Branching on symmetry in a 2-RDM bound: 7 electrons in 6 orbitals of the chloromethyl radical with its C–H3 and C–H4 bonds stretched to 1.80 Å

The chloromethyl radical (CH₂Cl, SMILES [CH2]Cl), with its C–H3 and C–H4 bonds stretched from 1.07 to 1.80 Å. It lies in the yz plane. We keep 7 electrons in 6 localized ROHF/def2-SVP orbitals of the doublet, and freeze the other 18. Filled in the mean field: 1 = σ(H3–C–H4), 2 = py(Cl), 3 = σ′(H3–C–H4). Half filled: 4 = px(C). Empty: 5 = σ*(C–H3), 6 = σ*(C–H4).

H = Σ h_pq E_pq + ½ Σ (pq|rs)(E_pq E_rs − δ_qr E_ps), where E_pq = a_p†a_q + b_p†b_q, and a and b annihilate up and down electrons. Our bounds are for this finite model, defined by these rounded integrals, with h_pq = h_qp, (pq|rs) = (qp|rs) = (rs|pq) and all others zero. Repulsion integrals under 12 were replaced by their mean field. All energies are in millihartree.
h11 = −2728, h22 = −2209, h33 = −2260, h44 = −2510, h55 = −2141, h66 = −2141, h15 = −227, h16 = −227, h23 = −112, h25 = −62, h26 = 62, h35 = −278, h36 = 278, h56 = 80
(11|11) = 484, (11|22) = 234, (11|33) = 390, (11|44) = 459, (11|55) = 421, (11|66) = 421, (22|22) = 521, (22|33) = 219, (22|44) = 293, (22|55) = 233, (22|66) = 233, (33|33) = 377, (33|44) = 350, (33|55) = 385, (33|66) = 385, (44|44) = 542, (44|55) = 394, (44|66) = 394, (55|55) = 521, (55|66) = 311, (66|66) = 521
(13|13) = 100, (14|14) = 72, (15|15) = 75, (16|16) = 75, (34|34) = 12, (35|35) = 102, (36|36) = 102, (45|45) = 22, (46|46) = 22, (56|56) = 23
(11|15) = 72, (11|16) = 72, (11|23) = 12, (11|25) = 24, (11|26) = −24, (11|35) = 58, (11|36) = −58, (11|56) = −18, (22|15) = 18, (22|16) = 18, (22|25) = −37, (22|26) = 37, (22|35) = 37, (22|36) = −37, (22|56) = −28, (33|25) = 22, (33|26) = −22, (33|35) = 13, (33|36) = −13, (44|15) = 87, (44|16) = 87, (44|23) = 23, (44|25) = 18, (44|26) = −18, (44|35) = 87, (44|36) = −87, (44|56) = −43, (55|13) = 92, (55|15) = 28, (55|16) = 34, (55|25) = 35, (55|26) = −13, (55|35) = −32, (55|36) = −86, (55|56) = −13, (66|13) = −92, (66|15) = 34, (66|16) = 28, (66|25) = 13, (66|26) = −35, (66|35) = 86, (66|36) = 32, (66|56) = −13
(13|15) = 12, (13|16) = −12, (13|35) = −46, (13|36) = −46, (14|45) = 28, (14|46) = 28, (15|16) = 21, (15|35) = 62, (15|36) = −20, (15|56) = −15, (16|35) = 20, (16|36) = −62, (16|56) = −15, (23|35) = 13, (23|36) = −13, (35|56) = −30, (36|56) = 30

We want a narrow window on the energy E of the lowest doublet. Does symmetry help more than further positivity conditions? The variational 2-RDM (two-electron reduced density matrix) lower bound, or bootstrap, is a semidefinite program. Its unknowns are the one- and two-body moments (expectation values), and it minimizes ⟨H⟩ under conditions that the true state meets. The moments that it finds, the minimizer, need not be those of any state. They can be taken real, and averaged over spin rotations and the changes of orbitals' signs that leave H unchanged. For an open shell, averaging over rotations makes the program smaller but the bound weaker. We start with the sum rules ⟨N⟩ = 7, ⟨E_pq N⟩ = 7⟨E_pq⟩ and ⟨S²⟩ = ¾, and with ⟨O†O⟩ ≥ 0 for every O that removes two electrons (the P condition), adds two (Q) or moves one (G). Our plan from the start is to branch on a symmetry. In the first step we compare that with some cheap conditions, and then we set a target for the gap. At each later step we try further conditions, going on to larger ones, up to a limit, if none gains much. We shortlist them by their results, and from that list keep the cheapest that meets the target, or else the cheapest that gains at least half as much as the best.

For orbital 1, say, α1 = a1†a1, β1 = b1†b1, α1′ = 1 − α1, n1 = E11, m1 = 2 − n1, q1 = n1 − 1, S1 is its spin, and z1 and s1 project on zero and single occupation. A configuration lists the number of electrons in each orbital. The upper bound comes from a trial state, here the lowest doublet eigenvector, at −10311.242. Its main configurations, with their weights rounded down, are 222100 87.2%, 220120 2.4%, 220102 2.4%, 121120 1.7%, 121102 1.7%, 122110 0.78%. Numbers are computed in floating point unless they are called proved. Proved bounds are rounded outwards. Unproved energies and gains can be off by 1 in their last digit, as we round them so that they add up. Working uses the printed numbers, an expectation value given without working uses the unrounded moments, and a 0 may be a small number rounded.

Step 1. P, Q and G give −10325.305, which leaves a gap of 14.063. We show a few of the moments, rounded, in units of 10⁻³. We mostly pick ones that differ a lot from the trial state's, or that a test below depends on.
moment | meaning | trial state | minimizer
q4 | excess electrons in px(C) | 0 | −27
s4 | px(C) singly occupied | 1000 | 968
S1·S4 | spin correlation of σ(H3–C–H4) and px(C) | 1 | −17
S3·S4 | spin correlation of σ′(H3–C–H4) and px(C) | −6 | 25
E51 | an electron from σ(H3–C–H4) to σ*(C–H3) | −30 | −37
E61 | an electron from σ(H3–C–H4) to σ*(C–H4) | −30 | −37
E41² | a pair from σ(H3–C–H4) to px(C) | 0 | −49
Against the trial state, the minimizer changes the terms of H that move no electrons by +16.49. Among the others, it saves most on moving an electron from σ(H3–C–H4) to σ*(C–H3) (−4.71), then an electron from σ(H3–C–H4) to σ*(C–H4) (−4.71), then a pair from σ(H3–C–H4) to px(C) (−3.53).

To find the numbered tests, we scan thousands of simple inequalities at the minimizer, and pick a few that it breaks, favouring short ones with a large estimated gain. For contrast, we sometimes add one that it meets.

(1) An orbital that is empty or doubly occupied acts as a spin ½ (Anderson's pseudospin), which adding a pair flips. W = ¼[(n1 − 1)(n4 − 1) + (E14² + E41²)] is a product of the pseudospins of σ(H3–C–H4) and px(C). It is ¼ or −¾ if neither is singly occupied, and otherwise 0. So W ≥ −¾(1 − s4).
⟨¾(1 − s4) + W⟩ = ⟨¾ + ¼ q4 − ¾ s4 − ¼ m1q4 + ½ E41²⟩ = 750 + ¼(−27) − ¾(968) − ¼(18) + ½(−49) = −11.75, which is impossible. The trial state gives 0.

Erdahl's T1 condition is ⟨O†O + OO†⟩ ≥ 0 for any sum O of products of three annihilators. The three-body terms cancel. T2 is like T1, but for products of a creator followed by two annihilators. Braces limit O to some orbitals. Three sets in braces give the orbitals for each of O's three factors. Doublet or quartet limits O to that spin. We can ask that a few orbitals have a positive reduced density matrix, with only the electron numbers and spins that the other orbitals can complete. Its higher moments are new unknowns, shared with any other condition on those orbitals.
A condition's cost is its number of Lagrange multipliers: one for an equation or inequality, and r(r + 1)/2 for each spin block with r rows, which makes 2034 for P, Q and G. Its least eigenvalue is that of its matrix at the current minimizer, in the moments' units, with a row for each distinct product of operators. Its gain is the rise in the bound when we add it and solve again. A density matrix has a row for each allowed state. Higher moments are chosen to make the least eigenvalue as large as possible, even where kept conditions share them.
To search for good orbitals for a type of condition, we estimate the gains of many choices, solve with up to three of the most promising, and list the best. Other candidates may just take the orbitals of a numbered test. In all we solve with 7 conditions, and list 5.
condition | cost | least eigenvalue | gain
(1) alone | 1 | – | 0.428
(1) for every choice of orbitals | 30 | – | 0.428
quartet T1 on {1,3,4,5,6} | 55 | −6.6 | 1.225
quartet T2 on {1,3,5,6}†{3,6}{5,6} | 78 | −9.7 | 0.985
density matrices of {1,4,5}, {1,4,6} and {1,5,6} | 312 | −2.2 | 4.533

Now consider symmetry. Every term of H changes the number of electrons in {4} by an even amount, so an eigenstate can be taken to have a definite parity there, which is that of the number of singly occupied orbitals.
{4} is odd in the trial state, which requires −1 + s4 = 0. The minimizer has ⟨−1 + s4⟩ = −1000 + 968 = −32, which shows that it mixes in the other parity.

We can add the density matrix of such a set with both parities, or branch: solve once with only its even states and once with only its odd ones, and take the lower of the two bounds.
orbitals | both parities | even | odd | gain
{4} | −10325.305 | −10252.887 | −10323.480 | 1.825
As planned, we branch on {4}, which gains less than the best of the conditions above, even though we put a low cap on their cost. Adding all of T1 instead would gain 10.408 at a cost of 2695. The even branch is already above the trial state, so only the odd one needs more work, and its gap is 12.238. We set a target of 4. From now on, a density matrix keeps only the states that can occur in that branch.

Step 2.
moment | meaning | trial state | minimizer
m1n5 | holes in σ(H3–C–H4) times electrons in σ*(C–H3) | 78 | 132
n5n6 | electrons in σ*(C–H3) times electrons in σ*(C–H4) | 21 | 83
S3·S4 | spin correlation of σ′(H3–C–H4) and px(C) | −6 | 9
E51 | an electron from σ(H3–C–H4) to σ*(C–H3) | −30 | −39
E41E54 | electrons from σ(H3–C–H4) to px(C) and from px(C) to σ*(C–H3) | −98 | −183

The negative eigenvalues of the whole T1 matrix, over spin orbitals, add up to −299 in those units, with most weight on products of the orbitals 145 (16%), 146 (16%), 345 (14%) and 346 (14%). Those of T2 add up to −1511, led by 1†14 (6%), 5†45 (5%), 6†46 (5%) and 1†15 (4%).

(2) This tests the amplitude for moving an electron from σ*(C–H3) to σ*(C–H4) with the T1 operators u = a1a3b5, v = b1a5a6 and w = b1a3a6, writing (u,v) for ⟨u†v + vu†⟩.
(u,u) = ⟨α1α3β5 + α1′α3′β5′⟩ = ⟨½ n5 + ¼ m1m3 − ¼ m1n5 − ¼ m3n5 + ⅓ S1·S3 − ⅓ S1·S5 − ⅓ S3·S5⟩ = ½(132) + ¼(101) − ¼(132) − ¼(201) + ⅓(−20) − ⅓(1) − ⅓(−2) ≈ 1.7
(v,v) = ⟨β1α5α6 + β1′α5′α6′⟩ = ⟨½ m1 − ¼ m1n5 − ¼ m1n6 + ¼ n5n6 − ⅓ S1·S5 − ⅓ S1·S6 + ⅓ S5·S6⟩ = ½(95) − ¼(132) − ¼(132) + ¼(83) − ⅓(1) − ⅓(1) + ⅓(−5) ≈ −0.1, which is already impossible
(w,w) = ⟨β1α3α6 + β1′α3′α6′⟩ = ⟨½ n6 + ¼ m1m3 − ¼ m1n6 − ¼ m3n6 − ⅓ S1·S3 − ⅓ S1·S6 + ⅓ S3·S6⟩ = ½(132) + ¼(101) − ¼(132) − ¼(201) − ⅓(−20) − ⅓(1) + ⅓(−2) ≈ 13.7
(u,v) = 0
(u,w) = ⟨−a6†b1†b5a1⟩ = ⟨⅙ E65m1 − ⅓ E61E15⟩ = ⅙(15) − ⅓(32) ≈ −8.2
(v,w) = ⟨−a5†a3β1′ + a5†a3α6⟩ = ⟨−⅓ E53m1 + ⅙ E53n6 + ⅙ E51E13 − ⅙ E63E56⟩ = −⅓(1) + ⅙(−13) + ⅙(−11) − ⅙(0) ≈ −4.3
For O = 2u + 2v + w, (O,O) = 4(1.7) + 4(−0.1) + 13.7 + 8(0) + 4(−8.2) + 4(−4.3) = −29.9, which is impossible. The trial state gives 28.9.

(3) Let T = S1 + S2 + S3, the spin of σ(H3–C–H4), py(Cl) and σ′(H3–C–H4), and X = s3 − s1 − s2. If just 3 is singly occupied, X = 1 and a spin is left over, so T² ≥ ¾. Otherwise X ≤ 0. So T² ≥ ¾X.
⟨T² − ¾X⟩ = ⟨(3/2) s1 + (3/2) s2 + 2 S1·S2 + 2 S1·S3 + 2 S2·S3⟩ = (3/2)(30) + (3/2)(3) + 2(0) + 2(−20) + 2(−2) = 5.5, so it holds. The trial state gives 34.

(4) This tests the amplitude for moving an electron from σ(H3–C–H4) to σ*(C–H3) with the T2 operators u = E45a3, v = E46a3 and w = E41a3.
(u,u) = ⟨½ m3 + ½ n5 + ½ m3q4 − ½ m3n5 − ½ q4n5 − 2 S4·S5⟩ = ½(165) + ½(132) + ½(0) − ½(201) − ½(0) − 2(2) = 44
(v,v) = ⟨½ m3 + ½ n6 + ½ m3q4 − ½ m3n6 − ½ q4n6 − 2 S4·S6⟩ = ½(165) + ½(132) + ½(0) − ½(201) − ½(0) − 2(2) = 44
(w,w) = ⟨1 − ½ m1 − ½ m3 − q4 + ½ m1m3 + ½ m1q4 + ½ m3q4 − 2 S1·S4⟩ = 1000 − ½(95) − ½(165) − 0 + ½(101) + ½(0) + ½(0) − 2(−12) = 944.5
(u,v) = ⟨E65 − ½ E65m3 + E45E64⟩ = 37 − ½(61) + 1 = 7.5
(u,w) = ⟨E51 − ½ E51m3 + E41E54⟩ = −39 − ½(−10) + (−183) = −217
(v,w) = ⟨E61 − ½ E61m3 + E41E64⟩ = −39 − ½(−10) + (−183) = −217
For O = 2u + 2v + w, (O,O) = 4(44) + 4(44) + 944.5 + 8(7.5) + 4(−217) + 4(−217) = −379.5, which is impossible. The trial state gives 501.

We solve with 17 conditions, and list 9.
condition | cost | least eigenvalue | gain
(4) with any coefficients | 6 | −43 | 0.383
T2 on {4}†{3}{1,5,6} | 27 | −22 | 0.555
T1 on {4}{1,3}{3,5,6} | 81 | −35 | 3.354
density matrix of {3,5,6} | 98 | −1.1 | 1.690
T2 on {1,5,6}†{4}{1,6} | 99 | −33 | 1.474
density matrices of {1,4,5}, {1,4,6} and {1,5,6} | 148 | −5.3 | 5.214
T1 on {1,3,5,6} | 220 | −11 | 3.864
quartet T2 on {1,4,5,6}†{1,5,6}{3,5,6} | 300 | −9.9 | 2.213
quartet T2 on {1,4,5,6} | 300 | −18 | 3.719
We keep T1 on {4}{1,3}{3,5,6}, and the gap falls to 8.884.

Step 3. The unit is now 10⁻⁴.
moment | meaning | trial state | minimizer
z1 | σ(H3–C–H4) empty | 123 | 312
m1n5 | holes in σ(H3–C–H4) times electrons in σ*(C–H3) | 775 | 1149
m1n6 | holes in σ(H3–C–H4) times electrons in σ*(C–H4) | 775 | 1149
S3·S4 | spin correlation of σ′(H3–C–H4) and px(C) | −65 | 32
E51² | a pair from σ(H3–C–H4) to σ*(C–H3) | −1441 | −1935

The negative eigenvalues of T1 add up to −1404, led by 156 (22%), 135 (12%), 136 (12%) and 145 (11%). Those of T2 add up to −6524, led by 1†14 (11%), 1†15 (8%), 1†16 (8%) and 1†13 (6%).

(5) This tests the amplitude for moving an electron from σ*(C–H3) to σ*(C–H4) with the T1 operators u = a1a3b5, v = a1a3b6, w = b1a3a5 and x = b1a3a6.
(u,u) = ⟨α1α3β5 + α1′α3′β5′⟩ = ⟨½ n5 + ¼ m1m3 − ¼ m1n5 − ¼ m3n5 + ⅓ S1·S3 − ⅓ S1·S5 − ⅓ S3·S5⟩ = 36
(v,v) = ⟨α1α3β6 + α1′α3′β6′⟩ = ⟨½ n6 + ¼ m1m3 − ¼ m1n6 − ¼ m3n6 + ⅓ S1·S3 − ⅓ S1·S6 − ⅓ S3·S6⟩ = 36
(w,w) = ⟨β1α3α5 + β1′α3′α5′⟩ = ⟨½ n5 + ¼ m1m3 − ¼ m1n5 − ¼ m3n5 − ⅓ S1·S3 − ⅓ S1·S5 + ⅓ S3·S5⟩ = 154
(x,x) = ⟨β1α3α6 + β1′α3′α6′⟩ = ⟨½ n6 + ¼ m1m3 − ¼ m1n6 − ¼ m3n6 − ⅓ S1·S3 − ⅓ S1·S6 + ⅓ S3·S6⟩ = 154
(u,v) = ⟨b6†b5 − b6†b5α1′ − b6†b5α3′⟩ = ⟨½ E65 − ⅓ E65m1 − ⅓ E65m3 + ⅙ E61E15 + ⅙ E63E35⟩ = 42
(u,w) = ⟨−a1†b5†b1a5⟩ = ⟨⅔ S1·S5⟩ = 4
(u,x) = ⟨−a6†b1†b5a1⟩ = ⟨⅙ E65m1 − ⅓ E61E15⟩ = −86
(v,w) = ⟨−a1†b6†b1a5⟩ = ⟨⅙ E65m1 − ⅓ E61E15⟩ = −86
(v,x) = ⟨−a1†b6†b1a6⟩ = ⟨⅔ S1·S6⟩ = 4
(w,x) = ⟨a6†a5 − a6†a5β1′ − a6†a5α3′⟩ = ⟨½ E65 − ⅓ E65m1 − ⅙ E65m3 + ⅙ E61E15 − ⅙ E63E35⟩ = 131
For O = u − v − w + x, (O,O) = 36 + 36 + 154 + 154 − 2(42) − 2(4) + 2(−86) + 2(−86) − 2(4) − 2(131) = −326, which is impossible. The trial state gives 122.

We solve with 16 conditions, and list 8.
condition | cost | least eigenvalue | gain
(5) with any coefficients | 10 | −82 | 0.474
T1 on {1}{3}{5,6} | 13 | −83 | 0.478
quartet T2 on {1,5,6} | 45 | −69 | 0.219
quartet T2 on {1,4}†{1,3,6}{3,5,6} | 78 | −38 | 0.116
density matrix of {1,5,6} | 98 | −11 | 1.199
T1 on {1,5}{3,6}{1,3,5} | 115 | −106 | 1.109
density matrices of {1,4,5}, {1,4,6} and {1,5,6} | 148 | −11 | 2.421
T2 on {1,3,5,6}†{4}{1,5,6} | 378 | −195 | 1.469
We keep the density matrices of {1,4,5}, {1,4,6} and {1,5,6}, and the gap falls to 6.463.

Step 4.
moment | meaning | trial state | minimizer
n5n6 | electrons in σ*(C–H3) times electrons in σ*(C–H4) | 206 | 558
S3·S4 | spin correlation of σ′(H3–C–H4) and px(C) | −65 | 0
S5·S6 | spin correlation of σ*(C–H3) and σ*(C–H4) | −45 | −10
E51 | an electron from σ(H3–C–H4) to σ*(C–H3) | −300 | −270
E61 | an electron from σ(H3–C–H4) to σ*(C–H4) | −300 | −270
Against the trial state, the minimizer changes the terms of H that move no electrons by +5.98. Among the others, it saves most on moving an electron from σ(H3–C–H4) to σ*(C–H3) (−2.41), then an electron from σ(H3–C–H4) to σ*(C–H4) (−2.41), then two electrons from σ(H3–C–H4) and σ′(H3–C–H4) to σ*(C–H3) and σ*(C–H4) (−2.17).

The negative eigenvalues of T1 add up to −711, led by 156 (16%), 145 (9%), 146 (9%) and 135 (7%). Those of T2 add up to −3871, led by 1†14 (6%), 3†35 (4%), 3†36 (4%) and 5†36 (4%).

We solve with 14 conditions, and list 5.
condition | cost | least eigenvalue | gain
quartet T2 on {1,5,6}†{1,5,6}{4,5,6} | 171 | −47 | 0.129
quartet T2 on {1,4,5,6} | 300 | −47 | 0.129
T1 on {1,4}{3,5,6}{4,5,6} | 370 | −70 | 0.954
T2 on {1,5,6}†{4}{1,3,5,6} | 378 | −85 | 0.794
density matrix of {1,3,5,6} | 626 | −4.1 | 3.326
We keep the density matrix of {1,3,5,6}, and the gap falls to 3.137.

T2′ extends T2 by letting each of its two squares add its own single annihilators, on any of the same orbitals, to O.
That meets the target. Without branching, the same additions and the density matrix of {4} with both parities would leave 3.820. For comparison, the odd branch would leave 3.452 with all of T1 at a cost of 2695, or 0.751 with all of T2′ at a cost of 30201.

For the member of the multiplet with Sz = S, which S₊ annihilates, instead of the average over rotations, P, Q and G alone would cost 5772 and leave an energy gap of 4.269.

For the conditions that we kept, the Lagrange multipliers write H as a constant plus terms with nonnegative expectation values (a sum-of-squares certificate, too long to print). Rounding them and the trial state, checking in exact arithmetic and rounding the result outwards proves that the even branch is at least −10252.887, and that −10314.379 ≤ E ≤ −10311.241.
Evaluating the certificate in the trial state shows where the remaining gap is, rounded so as to add up: 0.094 in P, 0.279 in Q, 1.195 in G, 0.069 in T1 on {4}{1,3}{3,5,6}, 1.129 in the density matrices of {1,4,5}, {1,4,6} and {1,5,6} and 0.371 in the density matrix of {1,3,5,6}. The other condition has under 0.001.